Is the CCSD density matrix that of any state? 1,4-diazabutadiene (HNCHCHNH) with its H1–N1–C1–C2 dihedral at 90°, (8e, 8o)

The model geometry is planar C2h, with these bond lengths in Å: C1–N1, C2–N2 1.26; C1–C2 1.48; N1–H1, N2–H4 1.02; C1–H2, C2–H3 1.09. Angles: N1–C1–C2 127°, H2–C1–C2 116°, H1–N1–C1 115°. Dihedrals: N1–C1–C2–N2 180°, H1–N1–C1–C2 0°. From there the two halves turn rigidly about C1–N1, until the dihedral H1–N1–C1–C2 is 90°. H is the Coulomb Hamiltonian of 8 electrons in the 8 natural orbitals of a singlet CASSCF/6-31G solution, with 11 inner orbitals kept full. This finite model is defined by its integrals in double precision, and its lower bounds say nothing about the continuum.

Orbitals (main atomic weights):
1: σ(C1–N1); N1 2p 39%, C1 2p 27%, C1 2s 9%
2: σ(C2–N2); N2 2p 47%, C2 2p 27%
3: π(C1–C2, C2–N2); C2 2p 38%, N2 2p 33%
4: π(C–N); N1 2p 41%, C1 2p 21%, N2 2p 20%
5: π*(C–N); C1 2p 34%, N1 2p 26%, N2 2p 24%
6: π*(C1–C2, C2–N2); C2 2p 41%, C1 2p 25%, N2 2p 23%
7: σ*(C2–N2); N2 2p 22%, C2 2p 21%, C2 2s 17%
8: σ*(C1–N1); C1 2p 24%, N1 2p 22%, C1 2s 16%

The determinant Φ with occupations |22220000⟩ lies at −186.7313 hartree. E is H's lowest singlet eigenvalue, in millihartree (mEh) from there, and −E will be called the correlation energy. Which positivity conditions do the CCSD moments break, and does that take the CCSD energy below E?

Energy bounds are rounded outwards (lower ones down, upper ones up), and the Hartree–Fock, MP2, CCSD and CCSD(T) energies towards E. The bounds' gaps, and the percentages that follow, come from the printed numbers.

⟨H⟩ is linear in the one- and two-electron density matrices (the moments), so its minimum under conditions that every state obeys is a lower bound, here certified in interval arithmetic. The minimizing moments are called the optimum. With annihilators a, occupations n = a†a and their total N, ⟨B†B⟩ ≥ 0 for any linear combination B of monomials aa (D), a†a† (Q) or a†a (G). For aaa (T1) or a†aa (T2), the three-electron terms cancel in ⟨B†B + BB†⟩ ≥ 0. The moments are spin-invariant, and obey the sum rules ⟨X(N − 8)⟩ = ⟨XS_z⟩ = 0 for X = 1 or a†a.

Full CI (1,764 singlet functions) gives a state Ψ with the leading weights |22220000⟩ 0.897, |22202000⟩ 0.028, |22111100⟩ 0.025, |22022000⟩ 0.0071, |22020200⟩ 0.0060, |22200200⟩ 0.0030. Ψ proves E ≤ −136.863 and is numerically exact, so a lower bound's gap to that is its own slack. MP2, CCSD (iterated from the CISD amplitudes) and CCSD(T) are floating-point values for the same H, on the restricted Hartree–Fock solution that Φ relaxes to. Its HOMO–LUMO gap is 0.54 hartree. In mEh from Φ, it lies at −1.190, MP2 at −106.589, CCSD at −135.625 and CCSD(T) at −136.327.

The CCSD moments are symmetrized matrix elements between its left (Λ) and right states. They obey the sum rules and give its energy, but since the two states differ, squares need not be positive. Like the optima, they are uncertified. In this selection, n with no arrow counts both spins, and S is an orbital's spin.
rounded mean of | Ψ | CCSD | DQG+T1+T2 | DQG
n₁ | 1.984 | 1.984 | 1.984 | 1.982
n₂ | 1.981 | 1.982 | 1.981 | 1.979
n₃ | 1.929 | 1.931 | 1.929 | 1.926
n₄ | 1.892 | 1.896 | 1.892 | 1.874
n₅ | 0.117 | 0.114 | 0.118 | 0.134
n₆ | 0.061 | 0.060 | 0.061 | 0.066
n₇ | 0.020 | 0.019 | 0.020 | 0.021
n₈ | 0.016 | 0.015 | 0.016 | 0.017
a†₅↑a†₅↓a₄↓a₄↑ | −0.165 | −0.163 | −0.166 | −0.195
a†₅↑a†₅↓a₃↓a₃↑ | −0.083 | −0.081 | −0.083 | −0.079
a†₆↑a†₆↓a₃↓a₃↑ | −0.081 | −0.082 | −0.081 | −0.112
S₅·S₆ | −0.022 | −0.022 | −0.021 | −0.018
S₃·S₄ | −0.019 | −0.019 | −0.019 | −0.015

An eigenvalue is the least value of a condition's mean square over B with coefficients of norm 1. For the CCSD moments:
condition | eigenvalue | its operator B
D | −0.00025 | 0.97 a₆↓a₆↑ − 0.16 a₆↓a₅↑ + 0.16 a₆↑a₅↓ + …
Q | −0.00014 | 0.94 a†₃↑a†₃↓ + 0.22 a†₃↑a†₄↓ − 0.22 a†₃↓a†₄↑ + …
G | −0.00027 | 0.80 a†₄↑a₆↓ − 0.45 a†₃↑a₅↓ − 0.26 a†₃↑a₆↓ − 0.22 a†₄↑a₅↓ + 0.11 a†₅↑a₃↓ + …
T1 | above −10⁻⁵ | –
T2 | −0.00084 | 0.38 n₅↓a₅↑ + 0.36 n₆↓a₅↑ + 0.24 n₆↑a₅↑ − 0.23 a†₃↑a₆↑a₄↑ − 0.22 a†₃↓a₆↑a₄↓ + …

CCSD violates D, for example on orbitals 3 [π(C1–C2, C2–N2)], 4 [π(C–N)], 5 [π*(C–N)] and 6 [π*(C1–C2, C2–N2)]. Take B₁ = a₄↑a₃↑ and B₂ = a₆↑a₅↑.
rounded mean of | Ψ | CCSD
B₁†B₁ = n₃↑n₄↑ | 0.912624 | 0.913412
B₂†B₂ = n₅↑n₆↑ | 0.001868 | 0.000238
B₁†B₂ = a†₃↑a†₄↑a₆↑a₅↑ | 0.014885 | 0.015200
In the last column the cross term's size exceeds the Cauchy–Schwarz limit √(0.913412×0.000238) = 0.014744. For B = B₁ − 53B₂, ⟨B†B⟩ = 0.913412 + 2809×0.000238 − 106×0.015200 = −0.029246, against 4.582026 in Ψ.

CCSD violates Q, for example on orbitals 3 [π(C1–C2, C2–N2)], 4 [π(C–N)], 5 [π*(C–N)] and 6 [π*(C1–C2, C2–N2)]. Take B₁ = a†₅↑a†₆↑ and B₂ = a†₃↑a†₄↑.
rounded mean of | Ψ | CCSD
B₁†B₁ = (1−n₅↑)(1−n₆↑) = 1 − n₅↑ − n₆↑ + n₅↑n₆↑ | 0.912710 | 0.913505
B₂†B₂ = (1−n₃↑)(1−n₄↑) = 1 − n₃↑ − n₄↑ + n₃↑n₄↑ | 0.001867 | 0.000234
B₁†B₂ = a₆↑a₅↑a†₃↑a†₄↑ = a†₃↑a†₄↑a₆↑a₅↑ | 0.014885 | 0.015200
In the last column the cross term's size exceeds the Cauchy–Schwarz limit √(0.913505×0.000234) = 0.014621. For B = B₁ − 52B₂, ⟨B†B⟩ = 0.913505 + 2704×0.000234 − 104×0.015200 = −0.034559, against 4.413038 in Ψ.

The lower bounds L are:
conditions | L | gap over −E | seconds
DQ | −1263.267 | 823% | 0.6
DQG | −144.856 | 5.8% | 0.8
DQG+T1 | −139.192 | 1.7% | 1.7
DQG+T1+T2 | −137.095 | 0.17% | 19
Each comes with an identity ⟨H⟩ − L = a sum of squares, which holds for any moments that obey the sum rules. Split by condition, the certificates found give, in mEh:
certificate | moments | D | Q | G | T1 | T2 | rounding | ⟨H⟩ − L
DQ | Ψ | 504.371 | 622.031 | – | – | – | 0.002 | 1126.404
DQ | CCSD | 503.539 | 624.102 | – | – | – | 0.001 | 1127.642
DQG | Ψ | 1.233 | 0.522 | 6.237 | – | – | 0.001 | 7.993
DQG | CCSD | 1.262 | 0.557 | 7.412 | – | – | 0.000 | 9.231
DQG+T1 | Ψ | 0.176 | 0.019 | 1.477 | 0.656 | – | 0.001 | 2.329
DQG+T1 | CCSD | 0.005 | 0.058 | 2.783 | 0.721 | – | 0.000 | 3.567
DQG+T1+T2 | Ψ | 0.000 | 0.000 | 0.101 | 0.018 | 0.112 | 0.001 | 0.232
DQG+T1+T2 | CCSD | 0.000 | 0.000 | 0.322 | 0.052 | 1.097 | −0.001 | 1.470

CCSD is at least 1.238 mEh above E (about 0.90% of −E), although no state has its moments. CCSD(T) is at least 0.536 mEh above E (about 0.39% of −E). MP2 is at least 30.274 mEh above E (about 22% of −E).